Frustrating spins 1/2 and 1 on a trivalent cage of 2 triangles, 2 quadrilaterals and 2 pentagons

Sites 1…5, 8 have spin s = 1; sites 6, 7 have spin s = 1/2. H = Σ J Sᵢ·Sⱼ over 12 bonds:
J = 4 on 1–3, 2–3, 4–5, 4–8
J = −1 on 1–6, 2–7, 5–6, 7–8
J = x on 1–2, 3–4, 5–8, 6–7
As x rises from 0, bound the first point x* at which the ground state's total spin changes.

Bounds are rounded outwards (lower ones down, upper ones up), and the intercepts and slopes of the states' lines are rounded up. Percentages come from the printed bounds.

Write H = A + xB. For x ≤ 0, Lieb–Mattis applies to the sublattices {1,2,5,6,7,8} and {3,4}, of spins 4×1 + 2×1/2 = 5 and 2×1 = 2, so S = 3. Let E be the lowest energy with S = 3, and F that of the other 7 sectors. Certified diagonalization (<0.1 s) gives, at x = 0:
S | multiplets | energy ≥ | slope ⟨B⟩ ≤
0 | 51 | −24.163 | 0.724
1 | 127 | −24.179 | 0.971
2 | 145 | −24.829 | 2.054
3 | 113 | −25.571 | 2.561
4 | 64 | −17.656 | 2.995
5 | 26 | −9.700 | 2.362
6 | 7 | 2.139 | 3.251
The one sector left out has energy ≥ 13.999.

Split B into solvable pieces:
  S₁·S₂ ≥ −1×(1 + 1) = −2; likewise S₅·S₈
  S₃·S₄ ≥ −1×(1 + 1) = −2
  S₆·S₇ ≥ −(1/2)×(1/2 + 1) = −0.75
So B ≥ −2×2 − 2 − 0.75 = −6.75. By Weyl, F ≥ −24.829 − 6.75x while E's state at x = 0 gives E ≤ −25.57 + 2.561x, so x* ≥ 0.741/9.311 ≥ 0.0795.

E and F are concave, so they lie above their chords and below their states' lines ⟨A⟩ + x⟨B⟩. The spin holds while one of E's lines is under F's chords, and has changed once one of F's lines is under E's chords. A coarse scan first finds the spin changed at x = 1, so start there.
x = 1: E ≥ −23.125 with line −25.445 + 2.321x, and F ≥ −23.53 (S = 0) with line −24.068 + 0.54x.
  −25.445 + 2.321x minus F's chord is −0.616 at 0 and 0.406 at 1, so x* ≥ 1×0.616/1.022 ≥ 0.60.
  −24.068 + 0.54x minus E's chord is 1.503 at 0 and −0.403 at 1, so x* ≤ 1×1.503/1.906 ≤ 0.79.
x = 0.7: E ≥ −23.833 with line −25.512 + 2.4x, and F ≥ −23.7 (S = 0) with line −24.117 + 0.597x.
  [0, 0.7] is safe: at worst, at 0.7, −23.832 < −23.700.
  −25.512 + 2.4x minus F's chord is −0.132 at 0.7 and 0.418 at 1, so x* ≥ 0.7 + 0.3×0.132/0.55 ≥ 0.7720.
  −24.117 + 0.597x minus E's chord is 0.1339 at 0.7 and −0.395 at 1, so x* ≤ 0.7 + 0.3×0.1339/0.5289 ≤ 0.7760.
x = 0.778: E ≥ −23.6465 with line −25.4973 + 2.3792x, and F ≥ −23.6541 (S = 0) with line −24.1066 + 0.5818x.
  −25.4973 + 2.3792x minus F's chord is −0.13186 at 0.7 and 0.0078176 at 0.778, so x* ≥ 0.7 + 0.078×0.13186/0.1396776 ≥ 0.7736.
  −24.1066 + 0.5818x minus E's chord is 0.13366 at 0.7 and −0.0074596 at 0.778, so x* ≤ 0.7 + 0.078×0.13366/0.1411196 ≤ 0.7739.

So 0.7736 ≤ x* ≤ 0.7739. The width is 0.039% of the lower end, and Weyl's bound reached 10% of that end. To first order in x, S = 0 would cross at (−24.163 + 25.571)/(2.561 − 0.724) ≈ 0.766. Classical spins start to cant near 0.444. Further diagonalization finds a ground state with S = 0 at x = 0.776, 1, 1.5, 2, 3, 5 and 10.